Particular solutions in a convex triangle

The vertices are A(0, 0), B(10, 1) and C(9, 7), anticlockwise. Enclose the lowest eigenvalues of the continuum −∇² with hard walls.

Bounds are rounded outwards (lower ones down, upper ones up), and the relative error ε is rounded up.

In polar coordinates about a corner, with θ = 0 on the next side and continuous across the polygon, write [ν] = J_ν(0.92r) sin νθ. If ν is a multiple of 180°/angle, this vanishes on both adjacent sides. The sum u of the terms below solves −∇²u = 0.92²u exactly, and is fitted to be small on the walls. Every fit starts from an accurate finite-element estimate of the level.

corner | angle | terms | r, θ at (7.5, 3) | value there
A | 32.16° | 0.02[5.596] | 8.078, 16.1° | 0.007
B | 86.25° | 0.01[2.087] | 3.202, 41.9° | 0.005
C | 61.59° | 2.29[2.923] + 1.25[5.845] | 4.272, 31.6° | 0.988

side | u at its midpoint, corner by corner | proved bound on its size along the side
AB | −0.0057 | 0.013
BC | −0.00007 | 0.0013
CA | −0.00089 | 0.0018

On the disc of radius 2.1 about (7.5, 3), the angular mean of u is 1.000 J₀(0.92r), whose square integrates to 1.000²π×2.1²(J₀² + J₁²), with J₀ = 0.263 and J₁ = 0.580 at the rim. So ‖u‖ ≥ 2.37. Then ε = (wall maximum)√area/‖u‖ ≤ 0.013√30.5/2.37 ≤ 0.031, and Moler–Payne puts a level between 0.92²/(1 ± ε), in [0.820, 0.874]. It is λ₁, since finite elements prove λ₂ ≥ 1.59. Longer sums, with the wavenumber refitted, give:

terms | relative error ε | lower | upper | time
8 | 0.023 | 0.827 | 0.867 | 50 ms
16 | 0.00056 | 0.84711 | 0.84807 | 70 ms
24 | 0.00011 | 0.84749 | 0.84769 | 0.1 s
32 | 3.8×10⁻⁵ | 0.847558 | 0.847623 | 0.2 s
40 | 1.9×10⁻⁵ | 0.847574 | 0.847607 | 0.2 s
48 | 8.9×10⁻⁶ | 0.847582 | 0.847598 | 0.2 s

With one corner left out and all 24 terms placed at the others, ε is 0.00087 without B (ν = 2.087), 6.1×10⁻⁵ without A (ν = 5.596) and 2.3×10⁻⁵ without C (ν = 2.923).

Higher levels are enclosed in the same way, and numbered by finite-element bounds on their neighbours.

level | the one before ≤ | the next ≥ | ε, 48 terms | enclosure
2 | 0.848 | 2.27 | 2.3×10⁻⁵ | 1.609749 to 1.609824
3 | 1.61 | 2.55 | 6.6×10⁻⁵ | 2.30432 to 2.30463
4 | 2.31 | 3.43 | 1.9×10⁻⁵ | 2.591915 to 2.592014